The 2pπ level of OB¹²⁺ at R = 2 bohr

An electron in ℝ³ has H = −½Δ − 8/r_A − 5/r_B in atomic units, with A and B fixed 2 apart. In ξ = (r_A+r_B)/2 and η = (r_B−r_A)/2, 2pπ has axial angular momentum m = 1, no node in ξ and no node in η. We enclose the 2pπ eigenvalue E.

Bounds are rounded outwards (lower ones down, upper ones up). Gaps and percentages come from the printed numbers, unless stated otherwise.

At R = 0 the level is the 2p state of charge 13, at −169/8. At large R, 2pπ becomes A's n = 2 parabolic state with n₁ = 0, n₂ = 0, at −8. The multipole series −8 − 5/R + 15/(32R³) estimates −10.441, without proof.

With E = −(1/2)p², 2r_Ar_B(H−E) splits into
X = −∂(ξ²−1)∂ + 1/(ξ²−1) + p²(ξ²−1) − 26ξ on ξ > 1 and Y = −∂(1−η²)∂ + 1/(1−η²) + p²(1−η²) − 6η on |η| < 1.
Let α be X's lowest eigenvalue, and β Y's lowest. Both grow with p, and they cancel at the p of 2pπ. So any p and λ with α ≥ λ ≥ −β prove E ≥ −(1/2)p², and the reverse inequalities prove the reverse.

For a lower bound take p = 4.6 and λ = −11.45, and put ν = 26/2p = 65/23 and x = 9.2(ξ−1). Expand in Laguerre functions, f = √x e^(−x/2) Σ cₖLₖ⁽¹⁾(x), whose squared norms go as the binomials C(k+1,1). X is the diagonal 18.4(k+1) − ν(ν−1) − 26, plus D†D with D = x d/dx + x/2 − 42/23, minus 4.6/(x+18.4). D†D is a sum of squares that link neighbouring k. The last term is −1/4 plus more squares, since f²x/(x+18.4) is the minimum of (f−d)² + xd²/18.4 over a second series d with coefficients dₖ. Dropping the squares that reach k ≥ 2 can only lower X + 11.45. It leaves a diagonal tail ≥ 35.2 and this form, exact in the proof and rounded here:
−1.561c₀² + 33.68c₁² + (1.326c₀ + 2c₁)² + 0.25(c₀ − d₀)² + 0.5(c₁ − d₁)² + 0.02717(d₀ − d₁)².
Gaussian elimination, here and below on the exact form, gives the pivots 0.277 (d₀), 0.222 (c₀), 0.522 (d₁), 6.46 (c₁). Each negative one counts an eigenvalue under λ, and with no negative pivot, α ≥ −11.45.

On series Σ (2l+1)uₗPₗ⁽¹⁾(η) of associated Legendre functions, Y − 11.45 has the form Σ C(l+1,2)[(2l+1)(l²+l−17.45)uₗ² + 6(l+2)(uₗ−uₗ₊₁)² + 21.16(l+2)(l+3)(uₗ−uₗ₊₂)²/(2l+3)]. Dropping the squares that reach l ≥ 7 leaves a tail ≥ 38.55 and this symmetric 6×6 band matrix:
l | diagonal | to l+1 | to l+2 | pivot
1 | 22.43 | −18 | −50.78 | 22.4
2 | 99.62 | −72 | −181.4 | 85.2
3 | 497.1 | −180 | −423.2 | 233
4 | 1759 | −360 | −807.9 | 615
5 | 3484 | −630 | – | 663
6 | 8140 | – | – | 386
With no negative pivot, β ≥ 11.45 and E ≥ −(1/2)(4.6)² ≥ −10.58.

For an upper bound keep every square, but set the coefficients with k ≥ 2 or l ≥ 7 to zero, which can only raise α and β. At p = 4.56, λ = −11.6 and ν = 325/114, X + 11.6 gives
−1.687c₀² + 33.11c₁² + (1.351c₀ + 2c₁)² + 2(0.3509c₁)² + 0.25(c₀ − d₀)² + 0.5(c₁ − d₁)² + 0.02741(d₀ − d₁)² + 0.08224d₁²,
which is about −1.6 at (d₀, c₀, d₁, c₁) = (9, 11, 0, −1), so α < −11.6. Y − 11.6 gives Σ C(l+1,2)[(2l+1)(l²+l−17.6)uₗ² + 6(l+2)(uₗ−uₗ₊₁)² + 20.7936(l+2)(l+3)(uₗ−uₗ₊₂)²/(2l+3)], which is about −194 at (u₁, u₂, u₃, u₄, u₅, u₆) = (31, 17, 8, 3, 1, 0). So β < 11.6 and E < −10.39.

Keeping N Laguerre and L Legendre terms, and tuning p, gives these bounds on E. The spreads are the distances between the two bounds on α, and on β, at the true p.
N | L | α spread | β spread | lower | upper | gap/(−E) | time
0 | 0 | – | – | −30.8 | none | – | 6 ms
2 | 2 | 0.001 | 17 | −25.8 | −8.9 | 161% | 7 ms
2 | 4 | 0.001 | 5 | −14.2 | −10.2 | 38% | 8 ms
2 | 6 | 0.001 | 0.2 | −10.558 | −10.464 | 0.90% | 7 ms
2 | 8 | 0.001 | 0.002 | −10.4712 | −10.4697 | 0.014% | 7 ms
3 | 10 | 2×10⁻⁶ | 7×10⁻⁶ | −10.4698411 | −10.4698367 | 4.2×10⁻⁵% | 8 ms
4 | 12 | 1×10⁻⁸ | 1×10⁻⁸ | −10.469837077 | −10.469837063 | 1.3×10⁻⁷% | 7 ms
The first row, with no squares, solves 4p + 13/p − 169/p² = 30.25. With long cuts but one whole group of squares omitted, the bound is −23.4 without p²(1−η²) (123% too low), −11.38 without 6(1−η) (8.7% too low), −11.19 without D†D (6.9% too low) and −10.484 without the differences of the dₖ (0.14% too low). The estimate −10.441 was 0.28% too high.

Uncertified, the eigenfunctions of X and Y for 2pπ have ⟨ξ⟩ = 1.251, ⟨ξ²⟩ = 1.597, ⟨η⟩ = 0.750 and ⟨η²⟩ = 0.596. So ⟨1/r_A⟩ = (1.251 + 0.750)/(1.597 − 0.596) = 2.00, ⟨1/r_B⟩ = (1.251 − 0.750)/(1.597 − 0.596) = 0.500. Their unrounded values give ⟨−½Δ⟩ = 8.03 and, by the virial theorem, dE/dR = 1.2.

Changing the number of ξ nodes from 0, cuts that reach a gap of 0.01% before rounding give:
level | ξ, η nodes | p | N | L | E
2pπ | 0, 0 | 4.6 | 2 | 9 | [−10.471, −10.469]
3pπ | 1, 0 | 3.3 | 4 | 7 | [−5.4656, −5.4653]
4pπ | 2, 0 | 2.6 | 5 | 6 | [−3.4336, −3.4332]
5pπ | 3, 0 | 2.2 | 6 | 6 | [−2.3698, −2.3697]
6pπ | 4, 0 | 1.9 | 8 | 6 | [−1.7367, −1.7365]
Written as −169/(2(n−δ)²), their midpoints have the quantum defects δ ≈ −0.841, −0.932, −0.961, −0.971 and −0.976.